A sum of squares for the Ising model in a tilted field on a tree of six sites

Each site has a spin ½ with Pauli matrices X, Y, Z, and a string is a product of these. Enclose the lowest eigenvalue E₀ of
  (a) H = Z₁Z₂ + Z₂Z₃ + Z₂Z₄ + Z₄Z₅ + Z₄Z₆ − X₁ − X₂ − X₃ − X₄ − X₅ − X₆ − Z₁ − Z₂ − Z₃ − Z₄ − Z₅ − Z₆
  (b) H = −3Z₁Z₂ − 3Z₂Z₃ − 3Z₂Z₄ − 3Z₄Z₅ − 3Z₄Z₆ − 2X₁ − 2X₂ − 2X₃ − 2X₄ − 2X₅ − 2X₆ − 2Z₁ − 2Z₂ − 2Z₃ − 2Z₄ − 2Z₅ − 2Z₆

Bounds are rounded outwards (lower ones down, upper ones up). Unless stated otherwise, percentages come from the rounded numbers as printed.

(a) Giving each term its own lowest eigenvalue, E₀ ≥ −17. The aim is to write the energy as a constant plus squares A†A, whose means cannot be negative. H is unchanged by the site permutations (1 5 3 6)(2 4) and (1 3). Average the ground state over the group that these generate, and write ≃ between operators that then have equal means. Then H ≃ 4Z₁Z₂ + Z₂Z₄ − 4X₁ − 2X₂ − 4Z₁ − 2Z₂. In A†A, two strings with real coefficients leave a cross term only if they commute, and a relative factor i reverses that. Take
  A₁ = 1 − Z₄ − 2Z₆ + iY₆
    A₁†A₁ = 7 − 2Z₄ − 4Z₆ + 4Z₄Z₆ − 4X₆ ≃ 7 − 2Z₂ − 4Z₁ + 4Z₁Z₂ − 4X₁
  A₂ = 2 + Z₂Z₄ − 2X₂
    A₂² = 9 + 4Z₂Z₄ − 8X₂
Let W = 4A₁†A₁ + A₂², and compare it with the energy term by term:
operator | coefficient in W | in 4H
Z₁Z₂ | 4·4 = 16 | 16
Z₂Z₄ | 4 | 4
X₁ | 4·(−4) = −16 | −16
X₂ | −8 | −8
Z₁ | 4·(−4) = −16 | −16
Z₂ | 4·(−2) = −8 | −8
1 | 4·7 + 9 = 37 | 0
So 4H ≃ W − 37. As ⟨W⟩ ≥ 0, E₀ ≥ −37/4 = −9.25.

For an upper bound, take these blocks side by side (unnormalized, with Z = 1 on ↑):
  6|↑↑↑⟩ + 5|↑↑↓⟩ + 5|↑↓↑⟩ + 2|↑↓↓⟩ + 5|↓↑↑⟩ + 4|↓↑↓⟩ + 2|↓↓↑⟩ + |↓↓↓⟩ on sites 1, 2 and 3, with ⟨X₁⟩ = ⟨X₃⟩ = 31/34, ⟨Z₁⟩ = ⟨Z₃⟩ = 11/34, ⟨X₂⟩ = 27/34, ⟨Z₂⟩ = 1/2, ⟨Z₁Z₂⟩ = ⟨Z₂Z₃⟩ = −1/34
  2|↑↑↑⟩ + |↑↑↓⟩ + |↑↓↑⟩ + |↑↓↓⟩ + 5|↓↑↑⟩ + |↓↑↓⟩ + |↓↓↑⟩ on sites 4, 5 and 6, with ⟨X₄⟩ = 12/17, ⟨Z₄⟩ = −10/17, ⟨X₅⟩ = ⟨X₆⟩ = 8/17, ⟨Z₅⟩ = ⟨Z₆⟩ = 14/17, ⟨Z₄Z₅⟩ = ⟨Z₄Z₆⟩ = −11/17
A term's mean is the product of its parts' means in the blocks. This gives ⟨H⟩ = −1/34 − 1/34 + (1/2)·(−10/17) − 11/17 − 11/17 − 31/34 − 27/34 − 31/34 − 12/17 − 8/17 − 8/17 − 11/34 − 1/2 − 11/34 + 10/17 − 14/17 − 14/17 = −138/17 ≤ −8.1176.

Hence −9.25 ≤ E₀ ≤ −8.1176, a gap of 14% of the trial energy's depth below the spectrum's mean (at 0). Numerically (uncertified) E₀ ≈ −8.4328, so the lower bound has 72% of the slack. Of the unrounded lower bound's slack in the ground state, in shares rounded to add up, the squares in turn hold 73%, 27%.

(b) Term by term, E₀ ≥ −39. Average as before. Then H ≃ −12Z₁Z₂ − 3Z₂Z₄ − 8X₁ − 4X₂ − 8Z₁ − 4Z₂. Take
  A₁ = 8 − 10Z₂ + 2Z₄ + 3iY₂
    A₁†A₁ = 177 − 160Z₂ + 32Z₄ − 40Z₂Z₄ − 60X₂ ≃ 177 − 128Z₂ − 40Z₂Z₄ − 60X₂
  A₂ = 5 − 3Z₄Z₅ − 2X₅ − 2Z₅
    A₂² = 42 − 30Z₄Z₅ − 20X₅ − 20Z₅ + 12Z₄ ≃ 42 − 30Z₁Z₂ − 20X₁ − 20Z₁ + 12Z₂
Let W = A₁†A₁ + 6A₂²:
operator | in W | in 15H
Z₁Z₂ | 6·(−30) = −180 | −180
Z₂Z₄ | −40 | −45
X₁ | 6·(−20) = −120 | −120
X₂ | −60 | −60
Z₁ | 6·(−20) = −120 | −120
Z₂ | −128 + 6·12 = −56 | −60
1 | 177 + 6·42 = 429 | 0
So 15H ≃ W − 429 − 5Z₂Z₄ − 4Z₂. As ⟨W⟩ ≥ 0 and no string's mean exceeds 1 in size, E₀ ≥ (−429 − 5 − 4)/15 = −146/5 = −29.2.

For an upper bound, take these blocks side by side:
  5|↑⟩ + |↓⟩ on site 1, with ⟨X₁⟩ = 5/13, ⟨Z₁⟩ = 12/13
  7|↑↑⟩ + |↑↓⟩ + |↓↑⟩ on sites 2 and 4, with ⟨X₂⟩ = ⟨X₄⟩ = 14/51, ⟨Z₂⟩ = ⟨Z₄⟩ = 49/51, ⟨Z₂Z₄⟩ = 47/51
  5|↑⟩ + |↓⟩ on site 3, with ⟨X₃⟩ = 5/13, ⟨Z₃⟩ = 12/13
  5|↑⟩ + |↓⟩ on site 5, with ⟨X₅⟩ = 5/13, ⟨Z₅⟩ = 12/13
  5|↑⟩ + |↓⟩ on site 6, with ⟨X₆⟩ = 5/13, ⟨Z₆⟩ = 12/13
This gives ⟨H⟩ = −3·(12/13)·(49/51) − 3·(49/51)·(12/13) − 3·(47/51) − 3·(49/51)·(12/13) − 3·(49/51)·(12/13) − 2·(5/13) − 2·(14/51) − 2·(5/13) − 2·(14/51) − 2·(5/13) − 2·(5/13) − 2·(12/13) − 2·(49/51) − 2·(12/13) − 2·(49/51) − 2·(12/13) − 2·(12/13) = −6367/221 ≤ −28.8099.

Hence −29.2 ≤ E₀ ≤ −28.8099, a gap of 1.4% of the trial energy's depth below the spectrum's mean (at 0). Numerically E₀ ≈ −28.9260, so the lower bound has 70% of the slack. The squares hold 35%, 59%, and the leftover terms 6%.